A quantum dot of eleven unit cubes in two layers

Layer 1:
A B · ·
C D E F

Layer 2:
G · · ·
H I J K

Layers are stacked along z, with x to the right and y up the page. Bound the lowest eigenvalue λ of the continuum −∇² in the union of A to K, with ψ = 0 on its surface. Is the seven-point finite-difference eigenvalue a bound here?

Bounds are rounded outwards (lower ones down, upper ones up). Gaps come from the printed bounds.

Enlarging the dot lowers λ, so the enclosing 4×2×2 box gives λ ≥ π²(1/16 + 1/4 + 1/4) ≥ 5.551. The ball of the same volume 11, with a radius just under 1.3797, lies lower too (Faber–Krahn), so λ ≥ π²/1.3797² ≥ 5.184. Along a wall-to-wall chord of length ℓ, the kinetic energy is at least π²/ℓ² per unit probability. Summed over the axis-parallel chords through a point, 1/ℓ² is 1/16 + 1/4 + 1/4 = 9/16 in C, D and H; 1/4 + 1/4 + 1/4 = 3/4 in A; 1/16 + 1/4 + 1 = 21/16 in E, F, I, J and K; 1/4 + 1/4 + 1 = 3/2 in B and G. So λ ≥ 9π²/16 ≥ 5.551.

A plane section, which costs at least its own lowest level (certified separately), can replace two of the chords. Each cube then pays for its section and for the chord normal to it.

normal | sections and their lower bounds | a cheapest cube | λ ≥
x | ACGH 4.93; BDI 9.58; EJ, FK 12.33 | C: 4.93 + π²/16 | 5.54
y | CDEFHIJK 3.08; ABG 9.58 | C: 3.08 + π²/4 | 5.54
z | ABCDEF 4.69; GHIJK 9.31 | A: 4.69 + π²/4 | 7.15

The inscribed 4×1×2 box CDEFHIJK gives λ ≤ 21π²/16 ≤ 12.96. A better trial state mixes the normalized ground states of three boxes, each extended by zero: u₁ on CDEFHIJK (4×1×2, level 12.96), u₂ on ABCD (2×2×1, level 14.81) and u₃ on ACGH (1×2×2, level 14.81). Where they overlap, (∫uᵢuⱼ, ∫∇uᵢ·∇uⱼ) is (0.216, 1.21) for u₁u₂; (0.144, 0.800) for u₁u₃; (0.360, 2.67) for u₂u₃. These are rounded to the safe side, and ψ = 10u₁ + 7u₂ + 6u₃ has ∫ψ² ≥ 262.76 and ∫|∇ψ|² ≤ 3044.53, so λ ≤ 11.59.

Hersch's method gives each shared face its own number p, and adds p∫ψ² over that face to the energy on one side and −p∫ψ² on the other, which changes nothing in total. Each cube then separates into intervals with these Robin coefficients at their ends (∞ at walls), and λ is at least the lowest cube's level. The table gives each interval's two coefficients and its ground state, with rounded constants and coordinates measured within the cube, and adds up the exact levels, each rounded down.

cube | x ends: ground state | y | z | level ≥
A | (∞, 0.8): sin(1.96x) | (−0.5, ∞): sin(1.17(1−y)) | (∞, 1.1): sin(2.06z) | 3.83 + 1.35 + 4.24 = 9.42
B | (−0.8, ∞): sin(0.759(1−x)) | (−1.3, ∞): sinh(0.978(1−y)) | (∞, ∞): sin(πz) | 0.57 − 0.96 + 9.86 = 9.47
C | (∞, 0.2): sin(1.69x) | (∞, 0.5): sin(1.84y) | (∞, 0.4): sin(1.79z) | 2.85 + 3.37 + 3.20 = 9.42
D | (−0.2, 1.9): sin(0.908(1−x) + 0.45) | (∞, 1.3): sin(2.12y) | (∞, 1): sin(2.03z) | 0.82 + 4.49 + 4.11 = 9.42
E | (−1.9, 1.7): cosh(1.90(1−x) + 1.4) | (∞, ∞): sin(πy) | (∞, 0.5): sin(1.84z) | −3.63 + 9.86 + 3.37 = 9.60
F | (−1.7, ∞): sinh(1.55(1−x)) | (∞, ∞): sin(πy) | (∞, −0.1): sin(1.50z) | −2.42 + 9.86 + 2.26 = 9.70
G | (∞, ∞): sin(πx) | (−1, ∞): (1−y) | (−1.1, ∞): sinh(0.553(1−z)) | 9.86 − 0.31 = 9.55
H | (∞, 0.8): sin(1.96x) | (∞, 1): sin(2.03y) | (−0.4, ∞): sin(1.26(1−z)) | 3.83 + 4.11 + 1.59 = 9.53
I | (−0.8, 1.3): sinh(0.682(1−x) + 0.58) | (∞, ∞): sin(πy) | (−1, ∞): (1−z) | −0.47 + 9.86 = 9.39
J | (−1.3, 1.8): sinh(1.26(1−x) + 0.87) | (∞, ∞): sin(πy) | (−0.5, ∞): sin(1.17(1−z)) | −1.60 + 9.86 + 1.35 = 9.61
K | (−1.8, ∞): sinh(1.68(1−x)) | (∞, ∞): sin(πy) | (0.1, ∞): sin(1.63(1−z)) | −2.82 + 9.86 + 2.66 = 9.70

Hence λ ≥ 9.39, set by I, which beats the planes' 7.15. Subdividing tightens this. Each row below uses the optimal p on its grid for the lower bound, and Rayleigh–Ritz with piecewise triquadratic functions for the upper one. Graded parts grow as 1:3:5 from both ends.

parts per side | numbers p | functions | lower | upper | gap/upper | time
1 | 15 | 31 | 9.46 | 10.63 | 11% | 7 ms
2 equal | 192 | 447 | 9.70 | 10.40 | 6.7% | 30 ms
4 equal | 1824 | 4543 | 9.97 | 10.31 | 3.3% | 0.3 s
4 graded | 1824 | 4543 | 10.06 | 10.29 | 2.2% | 0.4 s
6 graded | 6480 | 16511 | 10.15 | 10.28 | 1.3% | 3.1 s

On a box, the seven-point Laplacian always underestimates λ. On this region it gives, in floating point:

spacing | inner points | eigenvalue | verdict
1/2 | 31 | 10.13 | too low
1/3 | 158 | 10.41 | too high
1/4 | 447 | 10.44 | too high
1/6 | 1775 | 10.41 | too high
1/8 | 4543 | 10.38 | too high

It errs on both sides, so it is no bound of either kind.